The 6gπ level of LiH³⁺ at R = 6 bohr

An electron in ℝ³ has H = −½Δ − 3/r_A − 1/r_B in atomic units, with A and B fixed 6 apart. In ξ = (r_A+r_B)/6 and η = (r_B−r_A)/6, 6gπ has axial angular momentum m = 1, one node in ξ and 3 nodes in η. We enclose the 6gπ eigenvalue E.

Bounds are rounded outwards (lower ones down, upper ones up). Gaps and percentages come from the printed numbers, unless stated otherwise.

At R = 0 the level is the 6g state of charge 4, at −2/9. 3pπ, 4dπ, 5fπ and 6gπ never cross, so at large R they end at −1/2 (n = 3 on A), −9/32 (n = 4 on A), −9/50 (n = 5 on A) and −1/8 (n = 6 on A), 6gπ with parabolic numbers n₁ = 1, n₂ = 3.

With E = −(1/18)p², 2r_Ar_B(H−E) splits into
X = −∂(ξ²−1)∂ + 1/(ξ²−1) + p²(ξ²−1) − 24ξ on ξ > 1 and Y = −∂(1−η²)∂ + 1/(1−η²) + p²(1−η²) − 12η on |η| < 1.
Let α be X's second eigenvalue, and β Y's fourth. Both grow with p, and they cancel at the p of 6gπ. So any p and λ with α ≥ λ ≥ −β prove E ≥ −(1/18)p², and the reverse inequalities prove the reverse.

For a lower bound take p = 2.09 and λ = −22.9, and put ν = 24/2p = 1200/209 and x = 4.18(ξ−1). Expand in Laguerre functions, f = √x e^(−x/2) Σ cₖLₖ⁽¹⁾(x), whose squared norms go as the binomials C(k+1,1). X is the diagonal 8.36(k+1) − ν(ν−1) − 24, plus D†D with D = x d/dx + x/2 − 991/209, minus 2.09/(x+8.36). D†D is a sum of squares that link neighbouring k. The last term is −1/4 plus more squares, since f²x/(x+8.36) is the minimum of (f−d)² + xd²/8.36 over a second series d with coefficients dₖ. Dropping the squares that reach k ≥ 4 can only lower X + 22.9. It leaves a diagonal tail ≥ 13.2 and this form, exact in the proof and rounded here:
−20.21c₀² − 23.71c₁² − 10.48c₂² + 19.46c₃² + (4.242c₀ + 2c₁)² + 2(3.242c₁ + 3c₂)² + 3(2.242c₂ + 4c₃)² + 0.25(c₀ − d₀)² + 0.5(c₁ − d₁)² + 0.75(c₂ − d₂)² + (c₃ − d₃)² + 0.05981(d₀ − d₁)² + 0.1794(d₁ − d₂)² + 0.3589(d₂ − d₃)².
Gaussian elimination, here and below on the exact form, gives the pivots 0.310 (d₀), −2.17 (c₀), 0.729 (d₁), 34.2 (c₁), 1.24 (d₂), 12.0 (c₂), 1.25 (d₃), 7.65 (c₃). Each negative one counts an eigenvalue under λ, and with one negative pivot, α ≥ −22.9.

On series Σ (2l+1)uₗPₗ⁽¹⁾(η) of associated Legendre functions, Y − 22.9 has the form Σ C(l+1,2)[(2l+1)(l²+l−34.9)uₗ² + 12(l+2)(uₗ−uₗ₊₁)² + 4.3681(l+2)(l+3)(uₗ−uₗ₊₂)²/(2l+3)]. Dropping the squares that reach l ≥ 8 leaves a tail ≥ 37.1 and this symmetric 7×7 band matrix:
l | diagonal | to l+1 | to l+2 | pivot
1 | −52.22 | −36 | −10.48 | −52.2
2 | −216.1 | −144 | −37.44 | −191
3 | −360.0 | −360 | −87.36 | −260
4 | −56.78 | −720 | −166.8 | 378
5 | 1541 | −1260 | −282.2 | 591
6 | 5381 | −2016 | – | 1355
7 | 11160 | – | – | 5463
With 3 negative pivots, β ≥ 22.9 and E ≥ −(1/18)(2.09)² ≥ −0.2427.

For an upper bound keep every square, but set the coefficients with k ≥ 4 or l ≥ 8 to zero, which can only raise α and β. At p = 2.07, λ = −23.05 and ν = 400/69, X + 23.05 gives
−20.73c₀² − 24.90c₁² − 12.51c₂² + 16.44c₃² + (4.297c₀ + 2c₁)² + 2(3.297c₁ + 3c₂)² + 3(2.297c₂ + 4c₃)² + 4(1.297c₃)² + 0.25(c₀ − d₀)² + 0.5(c₁ − d₁)² + 0.75(c₂ − d₂)² + (c₃ − d₃)² + 0.06039(d₀ − d₁)² + 0.1812(d₁ − d₂)² + 0.3623(d₂ − d₃)² + 0.6039d₃²,
with pivots 0.310 (d₀), −2.22 (c₀), 0.731 (d₁), 34.0 (c₁), 1.25 (d₂), 10.2 (c₂), 1.86 (d₃), −2.21 (c₃), so α < −23.05. Y − 23.05 gives Σ C(l+1,2)[(2l+1)(l²+l−35.05)uₗ² + 12(l+2)(uₗ−uₗ₊₁)² + 4.2849(l+2)(l+3)(uₗ−uₗ₊₂)²/(2l+3)]:
l | diagonal | to l+1 | to l+2 | pivot
1 | −52.87 | −36 | −10.28 | −52.9
2 | −219.0 | −144 | −36.73 | −195
3 | −368.1 | −360 | −85.70 | −270
4 | −74.17 | −720 | −163.6 | 347
5 | 1509 | −1260 | −276.9 | 450
6 | 5769 | −2016 | – | 360
7 | 14751 | – | – | −9922
With 4 negative pivots, β < 23.05 and E < −0.2380.

Keeping N Laguerre and L Legendre terms, and tuning p, gives these bounds on E. The spreads are the distances between the two bounds on α, and on β, at the true p.
N | L | α spread | β spread | lower | upper | gap/(−E) | time
0 | 0 | – | – | −0.592 | none | – | 6 ms
3 | 5 | 2 | 3 | −0.269 | −0.219 | 21% | 9 ms
4 | 7 | 0.1 | 0.07 | −0.2404 | −0.2386 | 0.75% | 10 ms
5 | 9 | 0.0002 | 0.0001 | −0.2392804 | −0.2392775 | 0.0012% | 10 ms
6 | 11 | 1×10⁻⁶ | 6×10⁻⁸ | −0.2392784950 | −0.2392784850 | 4.2×10⁻⁶% | 9 ms
The first row, with no squares, solves 8p + 12/p − 144/p² = 16.25. With long cuts but one whole group of squares omitted, the bound is −0.407 without 12(1−η) (70% too low), −0.332 without D†D (39% too low), −0.265 without p²(1−η²) (11% too low) and −0.24004 without the differences of the dₖ (0.32% too low).

Uncertified, the eigenfunctions of X and Y for 6gπ have ⟨ξ⟩ = 2.253, ⟨ξ²⟩ = 6.351, ⟨η⟩ = −0.130 and ⟨η²⟩ = 0.475. So ⟨1/r_A⟩ = (1/3)(2.253 − 0.130)/(6.351 − 0.475) = 0.120, ⟨1/r_B⟩ = (1/3)(2.253 + 0.130)/(6.351 − 0.475) = 0.135. Their unrounded values give ⟨−½Δ⟩ = 0.257 and, by the virial theorem, dE/dR = −0.0030.

Changing B's charge at R = 6, cuts that reach a gap of 0.01% before rounding give:
Z_B | p | N | L | E
0 | 1.5 | 6 | 9 | [−0.12501, −0.12499]
0.25 | 1.6 | 5 | 9 | [−0.14952, −0.14950]
0.5 | 1.8 | 5 | 9 | [−0.17677, −0.17676]
0.75 | 1.9 | 5 | 9 | [−0.20673, −0.20672]
1 | 2.1 | 5 | 9 | [−0.23929, −0.23927]
1.25 | 2.2 | 5 | 9 | [−0.27425, −0.27424]
1.5 | 2.4 | 5 | 8 | [−0.31146, −0.31142]